An electron in a layer with a Coulomb-like wall potential and an electric field: local-energy bounds

In effective atomic units, H = −½ d²/dz² − 0.25/z + 0.25z − 0.5/(4 − z) acts in the 1D continuum region 0 < z < 4, with ψ = 0 on both walls. The electric force is 0.25, towards the left wall. Bound E, the second level, from both sides.

Bounds are rounded outwards (lower ones down, upper ones up). Gaps come from the printed numbers.

Put z = 4x and write ψ = f(x). On 0 < x < 1,
  Hf = [−(x − x²)f″ − (2 + 2x − 32x² + 32x³)f]/(32x − 32x²).
The boundary conditions are f(0) = 0 and f(1) = 0. Any such f with one simple node and a bounded local energy e = Hf/f is the second eigenfunction of H − e, with eigenvalue 0, so E lies between the extremes of e. The node is put at x = 7/15. For e to stay finite, f needs f″(0) = −2f′(0), f″(1) = 4f′(1) and f″(7/15) = 0.

The simplest choice is f = 33271x − 33271x² − 277130x³ + 593858x⁴ − 424413x⁵ + 107685x⁶ = x(1 − x)(7 − 15x)(4753 + 10185x − 17765x² + 7179x³). Then e = (114017 − 35044x + 170139x² − 284240x³ + 114864x⁴)/(76048 + 162960x − 284240x² + 114864x³), which is least near x = 0.38 and greatest at x = 0, so 1.085 ≤ E ≤ 1.500.

Degree 11 allows:
  f = x(1 − x)(7 − 15x)(539 + 1155x − 998x² − 1930x³ + 1791x⁴ + 1747x⁵ − 3152x⁶ + 1684x⁷ − 324x⁸) = 3773x − 3773x² − 24311x³ + 25771x⁴ + 40027x⁵ − 56123x⁶ − 33633x⁷ + 107337x⁸ − 86596x⁹ + 32388x¹⁰ − 4860x¹¹,
  f′ = 3773 − 7546x − 72933x² + 103084x³ + 200135x⁴ − 336738x⁵ − 235431x⁶ + 858696x⁷ − 779364x⁸ + 323880x⁹ − 53460x¹⁰,
  f″ = −7546 − 145866x + 309252x² + 800540x³ − 1683690x⁴ − 1412586x⁵ + 6010872x⁶ − 6234912x⁷ + 2914920x⁸ − 534600x⁹,
  (32x − 32x²)·Hf = 138320x² − 278214x³ − 735680x⁴ + 1695418x⁵ + 1363712x⁶ − 6787754x⁷ + 9021576x⁸ − 8471634x⁹ + 8068976x¹⁰ − 6795512x¹¹ + 3817208x¹² − 1191936x¹³ + 155520x¹⁴,
  e = (9880 + 21059x − 17527x² − 41651x³ + 62623x⁴ − 42804x⁵ + 46808x⁶ − 50756x⁷ + 26944x⁸ − 5184x⁹)/(8624 + 18480x − 15968x² − 30880x³ + 28656x⁴ + 27952x⁵ − 50432x⁶ + 26944x⁷ − 5184x⁸).
Expand both polynomials in x^j(1 − x)^(9 − j):
j | numerator | denominator | ratio
0 | 9880 | 8624 | 1.14564
1 | 109979 | 96096 | 1.14447
2 | 506625 | 442336 | 1.14534
3 | 1255232 | 1099200 | 1.14195
4 | 1868834 | 1629552 | 1.14684
5 | 1751111 | 1529376 | 1.14498
6 | 1064581 | 930752 | 1.14379
7 | 411574 | 359296 | 1.14550
8 | 92552 | 80896 | 1.14409
9 | 9392 | 8192 | 1.14648
The denominators are positive, so f has no other zero and e is a weighted mean of the ratios. Rows 3 and 4 prove 1.14195 ≤ E ≤ 1.14684. Subdivision sharpens that to 1.14446 ≤ E ≤ 1.14649, with e least near x = 0.27.

The next level is Δ ≈ 1.46 higher. Polynomials that share a numerical solution's node, near x = 0.4666, are fitted to flatten e about its energy. Checked exactly, they give:
degree | lower | upper | gap/Δ | seconds
8 | 1.135 | 1.155 | 0.014 | 0.02
10 | 1.1438 | 1.1459 | 0.0014 | 0.05
12 | 1.144737 | 1.144808 | 4.9e-5 | 0.03
14 | 1.14477055 | 1.14477127 | 4.9e-7 | 0.03

At E ≈ 1.145 the eigenfunction's series begins x − x² − 6.44x³ + 6.79x⁴ + 10.8x⁵, and f/3773 begins x − x² − 6.44x³ + 6.83x⁴ + 10.6x⁵. The printed f of degree 11 has ⟨z⟩ ≈ 2.120, against 2.121 for the eigenfunction (both uncertified). Its bounds are 0.0014 Δ apart, while its mean energy is only 5.1e-9 Δ below E (from unrounded values). With the node held at 7/15, the fit of degree 14 gives only 1.14454 ≤ E ≤ 1.14494, a gap of 2.7e-4 Δ.

Local-energy bounds on the first levels:
level | lower | upper
1 | 0.3272 | 0.3273
2 | 1.1447 | 1.1448
3 | 2.6078 | 2.6079